Free energy of the spin-½ anisotropic XY ferromagnet in a field on the bilayer honeycomb lattice with two types of bond at T = 6

The infinite bilayer honeycomb lattice has sites A, B, C and D in each cell (x,y). With a bare letter meaning cell 0, the bonds of type 1 are the translates of A–B, A–C, A–C(−1,0), A–C(0,−1), B–D, B–D(−1,0) and B–D(0,−1); those of type 2 are the translates of C–D. Each site has Pauli matrices X, Y, Z, and H is the sum of −2 XᵢXⱼ − YᵢYⱼ over bonds of type 1, −(1/2) XᵢXⱼ − (1/4) YᵢYⱼ over bonds of type 2 and −2 Zᵢ over sites. Bound f = −T ln tr e^(−H/T) per site.

Bounds are rounded outwards (lower ones down, upper ones up). Gaps and their scale Δ come from the printed numbers, and Δ is rounded up.

Cover the lattice with copies of a tile of N sites. The product of their Gibbs states gives Nf ≤ −T ln tr e^(−H_tile/T) + ⟨cut bonds⟩ (Gibbs–Bogoliubov). For a lower bound, put bonds related by H's symmetries in one class, and divide each coupling in the tile by the share of its class that the tiles keep. H is then the mean of that tiling's symmetric images, and as f is concave in H, Nf is at least the scaled tile's free energy.

The tile 1 = A, 2 = B, 3 = C, 4 = D has these levels.
even number of ↓: −8.835, −6.490, −9/4, −0.096, 0.096, 9/4, 6.490, 8.835
odd number of ↓: −9.361, −5.368, −2.906, −0.600, 0.600, 2.906, 5.368, 9.361
With them unrounded, the trace is e^(1.56) + e^(1.47) + e^(1.08) + e^(0.89) + e^(0.48) + … ≈ 24.095, and the cut bonds average zero, so f ≤ −4.7730. Scaling 1–3, 2–4 by 3 makes the trace e^(3.10) + e^(2.72) + e^(1.97) + e^(1.61) + e^(0.94) + … ≈ 59.36, so f ≥ −6.1255.

These are the bounds from the tiles found to keep the most squared coupling, with times that leave out that search.
N | bonds kept | f ≥ | f ≤ | time
4 | 4 of 8 | −6.1255 | −4.7730 | 0.01 s
8 | 10 of 16 | −5.6545 | −4.8660 | 0.03 s

Now order the sites by y, then x, then letter. Give each a shield, a few earlier sites, and let h be its bonds to earlier sites plus its field. By strong subadditivity, f is at least the mean over sites of ⟨h⟩ − T[S(site and shield) − S(shield)]. Each term alone is at least −T ln λmax(R), where R is e^(−h/T) traced over the site.
A has the earlier neighbours C(−1,0), C(0,−1), and R has eigenvalues 2.112, 2.229, 2.588, 2.705. Its shield then grows by D(−1,0), D(0,−1).
B has the earlier neighbours A, D(−1,0), D(0,−1), and R has eigenvalues 2.244 (×2), 2.269 (×2), 2.396, 2.457, 3.330, 3.341. Its shield then grows by D(1,−1).
C has the earlier neighbour A, and R has eigenvalues 2.244, 2.269. Its shield then grows by C(1,−1), B, D(1,−1).
D has the earlier neighbours C, B, and R has eigenvalues 2.192, 2.220, 2.311, 2.339. Its shield then grows by D(1,−1), C(1,−1).
So −(3/2) ln(2.705 × 3.341 × 2.269 × 2.339) gives f ≥ −5.81. The Markov entropy decomposition instead minimizes that mean over density matrices that agree wherever their images under H's symmetries overlap, with shields grown to k sites. Its gap to the best tiling's f ≤ −4.8660 is given relative to Δ = 1.05, the most that the best lower bound lets f lie below −T ln 2.
k | unknown averages | f ≥ | gap/Δ | time
1 | 56 | −5.5063 | 61% | 0.2 s
2 | 66 | −5.3887 | 50% | 0.1 s
3 | 170 | −5.2569 | 37% | 0.3 s
4 | 621 | −5.2001 | 32% | 1 s

These are some uncertified averages in the density matrices that attain those bounds.
average | k = 1 | k = 2 | k = 4
⟨XX⟩ on A, B | 0.502 | 0.520 | 0.387
⟨YY⟩ on A, B | 0.103 | 0.115 | 0.111
⟨XX⟩ on A, C | 0.490 | 0.448 | 0.368
⟨YY⟩ on A, C | 0.109 | 0.120 | 0.127
⟨XX⟩ on C, D | 0.466 | 0.354 | 0.220
⟨YY⟩ on C, D | 0.056 | 0.050 | 0.040
⟨Z⟩ on A | 0.233 | 0.236 | 0.249
⟨Z⟩ on C | 0.242 | 0.257 | 0.267
⟨XX⟩ on C(−1,0), C(0,−1) | 0.869 | 0.444 | 0.237

With translations as the only lattice symmetry, k = 3 gives −5.3489. For comparison, the high-temperature series −T ln 2 − (821/128)T⁻¹ + (285457/12288)T⁻³ is no bound. It is set beside the bounds on f here.
T | k = 3 ≥ | tiles ≤ | series
24 | −16.906 | −16.823 | −16.901
12 | −8.863 | −8.689 | −8.839
6 | −5.257 | −4.866 | −5.120
3 | −4.126 | −3.303 | −3.357
3/2 | −4.014 | −2.837 | 1.567